Consistent marginals for the spin-(3/2, ½) Heisenberg chain with a field along z and a field along x

Each cell n ∈ ℤ has spins aₙ and bₙ of lengths 3/2 and ½ (ħ = 1), and

H = Σₙ [aₙ·bₙ + bₙ·aₙ₊₁ − aᶻₙ − bᶻₙ − 0.75 (aˣₙ + bˣₙ)].

Bound the ground-state energy per cell, e, by requiring a cluster's density matrix to look translation invariant.

Gaps and percentages come from the printed, rounded numbers, unless stated otherwise.

On the consecutive sites a₁, b₁, a₂, b₂ (written a₁…b₂), sharing each term equally among its copies gives

K = (1/2) (a₁·b₁ + a₂·b₂) + b₁·a₂ − (1/2) (aᶻ₁ + aᶻ₂ + bᶻ₁ + bᶻ₂) − (3/8) (aˣ₁ + aˣ₂ + bˣ₁ + bˣ₂),

whose translates add up to H. The lowest of the 64 levels of K is −3.3857. The lowest is a root of 64λ³ + 304λ² + 316λ + 69. So e ≥ −3.386 (bounds are verified and rounded outwards). Averaged over translations, the true state has the same reduced density matrix (marginal) on a₁b₁ and a₂b₂, and minimizing ⟨K⟩ under that condition raises the bound to −3.25001. To see what matters, each row below requires one more operator to have the same mean on all its copies in the cluster. Each was picked for its gain and simplicity, from up to 13 tried at that step.

operator | copies' means in the previous optimal density matrix | e ≥ | part of the full gain so far | lost if only this row is dropped (from unrounded values)
aₙ·bₙ | −0.75, −1.23 | −3.320 | 49% | 0.4%
aᶻₙ | 1.15, 0.96 | −3.319 | 49% | 51%
aˣₙ | 0.83, 0.45 | −3.251 | 99% | 50%

The multipliers of these conditions add terms that cancel between translates. Rounded, they give the certificate

K′ = 0.63 a₁·b₁ + 0.37 a₂·b₂ + b₁·a₂ − 0.06 aᶻ₁ − 0.94 aᶻ₂ − 0.5 bᶻ₁ − 0.5 bᶻ₂ − 0.05 aˣ₁ − 0.7 aˣ₂ − 0.375 bˣ₁ − 0.375 bˣ₂.

The lowest of the 64 levels of K′ is −3.2504. So e ≥ −3.251. The full −3.25001 uses all the conditions, in a separate certificate.

On a₁…a₃, equal shares give −3.3009, and equal marginals on a₁b₁a₂ and a₂b₂a₃ give −3.2219.

operator | copies' means in the previous optimal density matrix | e ≥ | part of the full gain so far | lost if only this row is dropped (from unrounded values)
aᶻₙ | 1.124, 1.063, 1.124 | −3.2993 | 2% | 97%
aˣₙ | 0.86, 0.76, 0.86 | −3.2915 | 12% | 95%
aₙ·bₙ | −1.08, −0.89 | −3.2290 | 91% | 8%
bₙ·aₙ₊₁ | −0.945, −1.022 | −3.2224 | 99% | 8%

Rounded, the multipliers of these conditions give

K″ = 0.28 a₁·b₁ + 0.72 a₂·b₂ + 0.72 b₁·a₂ + 0.28 b₂·a₃ + 0.04 aᶻ₁ − 1.08 aᶻ₂ + 0.04 aᶻ₃ − 0.5 bᶻ₁ − 0.5 bᶻ₂ + 0.03 aˣ₁ − 0.81 aˣ₂ + 0.03 aˣ₃ − 0.375 bˣ₁ − 0.375 bˣ₂.

The lowest of the 256 levels of K″ is −3.2242. So e ≥ −3.2242. The last row's −3.2224 uses the multipliers before rounding, and the full −3.2219 uses all the conditions, in separate certificates.

Matrix-product states of bond dimension χ give e ≤ −3.2143 (χ = 2), −3.2171 (χ = 4) and −3.2172 (χ = 8 to 32). The best product state found has −2.7500, so the correlation energy is about 0.4672. The table's three lower bounds impose no condition, equal means for the terms of H, and equal marginals. The gap from the third to −3.2172 is given relative to the correlation energy.

best cluster tried of each length | states | no condition | terms of H | marginals | gap | time
a₁b₁a₂ | 32 | −3.355 | −3.355 | −3.355 | 29% | 0.01 s
a₁…b₂ | 64 | −3.386 | −3.251 | −3.25001 | 7.0% | 0.03 s
a₁…a₃ | 256 | −3.3009 | −3.2224 | −3.2219 | 1.0% | 0.9 s

Hence −3.2219 ≤ e ≤ −3.2172. The lower bound comes from the marginals on a₁…a₃, by a separate certificate that is not printed. On a₁…a₃, operators outside H close 10% of the gap left at −3.2224.

uncertified mean | optimum on 4 spins | on 5 | trial state
aₙ·bₙ | −1.000 | −0.985 | −0.984
bₙ·aₙ₊₁ | −1.000 | −0.985 | −0.984
aᶻₙ | 1.067 | 1.082 | 1.086
bᶻₙ | −0.267 | −0.281 | −0.286
aˣₙ | 0.800 | 0.812 | 0.814
bˣₙ | −0.200 | −0.211 | −0.214

The optimum has entropy under 0.01 bits on a₁…b₂ but 0.78 on a₁b₁, a drop that no translation-invariant state can have. On a₁…a₃ the drop is 0.17 bits.

With coefficient g on O = aˣₙ + bˣₙ, equal marginals within a₁…a₃ and freshly optimized trial states with χ ≤ 16 give:

g | e ≥ | e ≤ | product state | gap | ⟨O⟩ at the optimum | in the trial state
−0.375 | −3.0397 | −3.0352 | −2.5680 | 0.96% | 0.351 | 0.351
−0.75 | −3.2219 | −3.2172 | −2.7500 | 1.0% | 0.601 | 0.600
−1.125 | −3.4777 | −3.4724 | −3.0052 | 1.1% | 0.750 | 0.747
−1.5 | −3.7764 | −3.7700 | −3.3028 | 1.4% | 0.836 | 0.832
−2.25 | −4.443 | −4.429 | −4.016 | 3.4% | 0.932 | 0.914